Lower bounds from spin-reflection positivity for a C₁₂H₁₂ non-Kekulé diradical with one square in the Pariser–Parr–Pople model

The molecule is C₁₂H₁₂, with the SMILES [CH2]C(=C)C=C([CH2])C1=CC(=C)C1=C. Its 12 carbons, numbered in that order, have one π orbital each, and the 12 bonds are 1–2–3, 4–5–6, 7–8–9–10, 11–12, 2–4, 5–7, 7–11 and 9–11. The Hamiltonian is H = −t Σ hᵢⱼ + U Σ nᵢ↑nᵢ↓ + Σ Vᵢⱼ(nᵢ − 1)(nⱼ − 1), where hᵢⱼ = Σσ (c†ᵢσ cⱼσ + h.c.) hops along a bond. Here t = 2.4 eV and U = 11.13 eV. The geometry is idealized as flat, with bonds of 1.4 Å, regular rings, radial bonds from the rings and 120° angles in the chains; 1–2–4–5, 2–4–5–7 and 4–5–7–11 are trans. The last sum has each pair of atoms once. At r Å apart, Vᵢⱼ is the Mataga–Nishimoto form U/(1 + Ur/14.4) rounded to 0.01 eV, which at the shortest distances gives 5.35 eV at 1.40 Å, 4.40 eV at 1.98 Å and 3.87 eV at 2.425 Å.

E(M) is the lowest energy of this finite lattice model with 12 π electrons and Sᶻ = M, that is, with total spin at least M. We certify these energies and the spin gap.

Bounds are rounded outwards (lower ones down, upper ones up), unless marked ≈. Differences and percentages come from the printed numbers, and errors marked < are rounded up.

Atoms 1, 3, 4, 6, 7, 9 and 12 form one sublattice, against five in the other, and we start from half the difference, M = 1. Exchange particles and holes for the down spins, with a sign on one sublattice. A state becomes a 792×792 matrix W, indexed by the occupations a of seven up electrons and b of seven down holes. H acts as L(W) = TW + WT + D∘W, where T is the spinless hopping, ∘ multiplies entries, and D(a, b) = ½Σᵢⱼ Vᵢⱼ(aᵢ − bᵢ)(aⱼ − bⱼ) with Vᵢᵢ = 11.13 eV. Moving one electron from atom 1 to 2 costs D = 11.13 − 5.35 = 5.78 eV. The matrix V has no eigenvalue below 4.48 eV, so the cross term −a·Vb is minus a Gram matrix.

Replacing a Hermitian W by |W| can't raise that term and changes no other, so some lowest state has W₀ ⪰ 0 (Lieb). If W ≻ 0 and L(W) ⪰ eW, then E(1) tr(W₀W) = tr(W₀L(W)) ≥ e tr(W₀W). This matrix form of Barta's bound needs only 792×792 factorizations for 627,264 amplitudes. The Hückel levels are ±5.774, ±4.543, ±3.218, ±1.875, ±1.125 and 0 (twice) eV. W = 1 has L(W) = 2T, so the lowest seven give e ≈ 2×(−16.535) = −33.070 eV. The best determinant found gives −18.10892 eV and a converged Lanczos vector −20.09704 eV. Errors below are measured from the latter, as shares of the correlation energy between the two, 1.98812 eV.

The matrix exp(−βT) is a projected spin-density-wave state, and multiplying its entries by exp(−gD), a Jastrow factor, keeps it positive (β and g are in 1/eV). With tr W² = 1 and δ = 10⁻⁷ added to the diagonal, the largest e and the Rayleigh quotient bracket E(1) (a dash is below −100):

β | g = 0 | g = 0.02 | g = 0.05 | g = 0.07 | g = 0.1
0.15 | [−24.1, −14.8] | [−24.7, −13.9] | [−25.6, −12.6] | [−26.2, −11.6] | [−27.0, −10.2]
0.3 | [−80, −18.1] | [−29.9, −18.0] | [−22.2, −17.5] | [−22.8, −16.9] | [−23.9, −15.7]
0.4 | [–, −18.1] | [−61, −18.6] | [−21.9, −18.6] | [−21.7, −18.3] | [−22.7, −17.4]
0.7 | [–, −17.3] | [–, −18.3] | [−38, −19.23] | [−26.1, −19.43] | [−22.6, −19.16]
1.5 | [–, −16.3] | [–, −17.6] | [−66, −18.9] | [−48, −19.47] | [−37, −19.60]
3 | [–, −16.1] | [–, −17.4] | [−100, −18.8] | [−83, −19.38] | [−78, −19.58]

The best lower bound here, at β = 0.4 and g = 0.07, errs by 81%, and the best upper bound, at β = 1.5 and g = 0.1, by 25%. The latter state's own lower bound is worse than that of W = 1. Lanczos vectors grown from W = 1 needn't be positive, so δ is tuned for their lower bounds.

steps | least eigenvalue of W | δ | E(1) ≥ | error | E(1) ≤ | error
4 | −0.03 | 0.1 | −26.03 | 298% | −16.586 | 177%
8 | −0.008 | 0.1 | −22.94 | 143% | −19.274 | 41%
12 | −0.02 | 0.3 | −27.66 | 380% | −19.856 | 12%
16 | −0.02 | 0.3 | −29.12 | 454% | −20.057 | 2.0%
24 | −3×10⁻⁴ | 0.003 | −26.17 | 305% | −20.09636 | 0.034%
32 | −7×10⁻⁵ | 0.001 | −26.59 | 327% | −20.09703 | 0.00050%
48 | −10⁻⁶ | 10⁻⁵ | −21.19 | 55% | −20.09704 | <0.0006%

After 118 Lanczos steps, W's eigenvalues begin 0.831, 0.298, 0.230, 0.194 and 0.155, and 12 of the 792 are below 10⁻⁷. With δ = 10⁻¹⁰ it proves −20.09706 ≤ E(1) ≤ −20.09704 eV, in 12 s. Other sectors go the same way.

M | size of W | free electrons | E(M) ≥ | E(M) ≤ | E(M) − E(M − 1)
0 | 924 | −33.070 | −20.0971 | −20.0970 | –
1 | 792 | −33.070 | −20.0971 | −20.0970 | [−0.0001, 0.0001]
2 | 495 | −30.820 | −18.8476 | −18.8475 | [1.2494, 1.2496]
3 | 220 | −27.070 | −16.7189 | −16.7188 | [2.1286, 2.1288]
4 | 66 | −20.634 | −12.5382 | −12.5381 | [4.1806, 4.1808]
5 | 12 | −11.548 | −7.0539 | −7.0538 | [5.4842, 5.4844]
6 | 1 | 0.000 | 0.0000 | 0.0000 | [7.0538, 7.0539]

So E(1) belongs to a triplet, no state lies more than 0.0001 eV below it, and the lowest state of higher spin is 1.2494 to 1.2496 eV above it, against 2.250 eV for free electrons.